Heat-bath dynamics of the ferromagnetic Ising chain in a field

Each site of an infinite chain has a spin + or −. A configuration's weight has a factor 9 for each pair of equal neighbours and 2 for each + spin. At rate 1 each site is redrawn given all the others. Bound the generator's gap Δ in equilibrium.

All bounds are rounded outwards (lower ones down, upper ones up), and net rates are rounded down. The percentage width comes from the printed bounds, as does the percentage after “at least”, which is rounded down.

Minus the generator is H = Σhᵢ, with projectors hᵢ = 1 − (conditional average over site i). In each context, with a dot for that site, the odds of +:− are
162:1 in +·+
2:1 in +·− −·+
2:81 in −·−

Path coupling gives Δ ≥ κ if a one-site difference between two copies always heals faster, by κ, than it spreads. It spreads to a neighbour at the difference of that neighbour's two flip rates. The worst contexts, one for each net rate:
context | healing rate | spreading rates at offsets −1,1 | net
++·++ | 1 | 160/489, 160/489 | 169/489
++·+− | 1 | 160/489, 160/249 | 0.0302
−+·+− | 1 | 160/249, 160/249 | −71/249
So it fails.

On 2 free sites (in parentheses) between fixed ones, the nonzero blocks of H are
+(++,+−,−+,−−)+: [[6,−3,−3,0], [−486,649,0,−163], [−486,0,649,−163], [0,−326,−326,652]]/489, eigenvalues 0, 329/489, 649/489, 2
+(++,+−,−+,−−)− (and 1 more with this spectrum): [[166/489,−1/3,−1/163,0], [−2/3,1,0,−1/3], [−162/163,0,26649/13529,−81/83], [0,−2/3,−2/83,172/249]], eigenvalues 0, 0.541, 1.46, 2
−(++,+−,−+,−−)−: [[166,−83,−83,0], [−166,409,0,−243], [−166,0,409,−243], [0,−6,−6,12]]/249, eigenvalues 0, 89/249, 409/249, 2

On 3 free sites, the nonzero blocks of H are
+(+++,++−,+−+,+−−,−++,−+−,−−+,−−−)+: eigenvalues 0, 0.504, 1, 1.35, 1.53, …
+(+++,++−,+−+,+−−,−++,−+−,−−+,−−−)− (and 1 more with this spectrum): eigenvalues 0, 0.353, 1, 1.28, 1.65, …
−(+++,++−,+−+,+−−,−++,−+−,−−+,−−−)−: [[329/489,−1/3,−1/163,0,−1/3,0,0,0], [−2/3,4/3,0,−1/3,0,−1/3,0,0], [−162/163,0,39852/13529,−81/83,0,0,−81/83,0], [0,−2/3,−2/83,5/3,0,0,0,−81/83], [−2/3,0,0,0,4/3,−1/3,−1/3,0], [0,−2/3,0,0,−2/3,575/249,0,−81/83], [0,0,−2/83,0,−2/3,0,5/3,−81/83], [0,0,0,−2/83,0,−2/83,−2/83,6/83]], eigenvalues 0, 0.173, 1, 1.24, 1.84, …

The transfer matrix on +, − is [[18,1], [2,9]]. From x² − 27x + 160 = 0 its top eigenvalue is (27 + √89)/2, with left vector (1, 0.1085) and right (1, 0.2170). Unrounded, these give P(++) = 0.965, P(+−) = 0.012, P(−+) = 0.012, P(−−) = 0.011.

Upper bounds. A test function Σₓe^(ikx)uₓ gives Δ ≤ f/S, its Dirichlet form over its variance, per site. Below, [w] is 1 where the string w occurs and 0 elsewhere. For u = spin at k = 0, f sums probability × rate × |change|² over one direction of each move that contributes: +(−→+)+ 0.00589 × 162/163 × 4; +(−→+)− 0.00575 × 2/3 × 4; −(−→+)+ 0.00575 × 2/3 × 4; −(−→+)− 0.00561 × 2/83 × 4. S is the Fourier sum of the covariances at all distances, and both come from unrounded values. The best few distinct bounds from each length of string, with k the best multiple of π/2 or π/3 for each u:
u | mean | covariance at distance 0, 1, … | k | S | f | Δ ≤
spin | 0.954 | 0.0899, 0.0433, 0.0209 | 0 | 0.257 | 0.0546 | 0.213
[++] | 0.965 | 0.0334, 0.0219, 0.0106 | 0 | 0.1182 | 0.03107 | 0.263
[−−] | 0.0114 | 0.0112, 0.00548, 0.00264 | 0 | 0.0324 | 0.00821 | 0.254
[+++] | 0.954 | 0.0440, 0.0326, 0.0214 | 0 | 0.1920 | 0.05955 | 0.311
[−−−] | 0.00561 | 0.00558, 0.00274, 0.00134 | 0 | 0.0162 | 0.00439 | 0.271
[−−−−] | 0.00277 | 0.00277, 0.00136, 0.000669, 0.000327 | 0 | 0.00809 | 0.00235 | 0.291
Optimizing u on 2, 3, 4, 7, 9 sites (2, 4, 8, 64, 256 parameters, 0.5 s) gives Δ ≤ 0.206, 0.194, 0.187, 0.177, 0.175 at k = 0.

Lower bounds. Let εₘ be the least nonzero level of m consecutive terms with the worst fixed boundary. Terms more than 1 apart commute, so their products are ≥ 0, and ‖h‖ ≤ 1. Squaring the block and adding its translates, as Knabe did, then gives Δ ≥ (mεₘ − 1)/(m − 1), which no length below makes positive. More flexibly, a semidefinite program makes Σᵢⱼhᵢhⱼ/(m − |i − j|) − γΣhᵢ/m + Y⊗1 − 1⊗Y ≥ 0 on the block, where Y acts on the excited states of m − 1 terms, within each class of strings that they connect. Over all translates Y cancels and only distant products are missing, so H² ≥ γH and Δ ≥ γ.
m | largest matrix | εₘ ≥ | that boundary | unknowns in Y | γ | seconds
2 | 4 | 0.3574 | −…− | 4 | fails (≈ −0.074) | 0.01
3 | 8 | 0.1732 | −…− | 24 | fails (≈ −0.0090) | 0.01
4 | 16 | 0.1051 | −…− | 112 | 0.0286 | 0.05
5 | 32 | 0.0774 | −…− | 480 | 0.0558 | 0.1
6 | 64 | 0.0666 | −…− | 1984 | 0.0781 | 3
7 | 128 | 0.0637 | −…− | 8064 | 0.0978 | 79
8 | 256 | 0.0650 | −…− | – | not run | 0.1

What mattered at m = 6. Each version of that inequality is limited by a worst block state (uncertified), whose products at distance 0, 1, … add up to about the best γ, in units of its energy. With Y = 0 it has 5, 18, 27, 27, 18, 5% of its energy on successive terms, whereas Y forces equal shares.
version | % of its energy in the leading contexts | products by distance | γ
Y = 0 | +·−: 33, −·+: 33, −·−: 32, +·+: 2 | 1.000, −1.148, 0.030, 0.009, 0.002, 0.0003 | none
no products beyond distance 1 | −·−: 41, +·−: 29, −·+: 29, +·+: 1 | 1.000, −1.072 | none
full | +·−: 35, −·+: 35, −·−: 28, +·+: 2 | 1.0000, −1.0176, 0.0418, 0.0261, 0.0175, 0.0103 | 0.0781

So 0.0978 ≤ Δ ≤ 0.175, a width of 44% of the upper bound. The level ε₈ ≤ 0.0651, with 3, 10, 17, 20, 20, 17, 10, 3% of its energy on successive terms, lies at least 33% below Δ: the ends put it inside the bulk gap.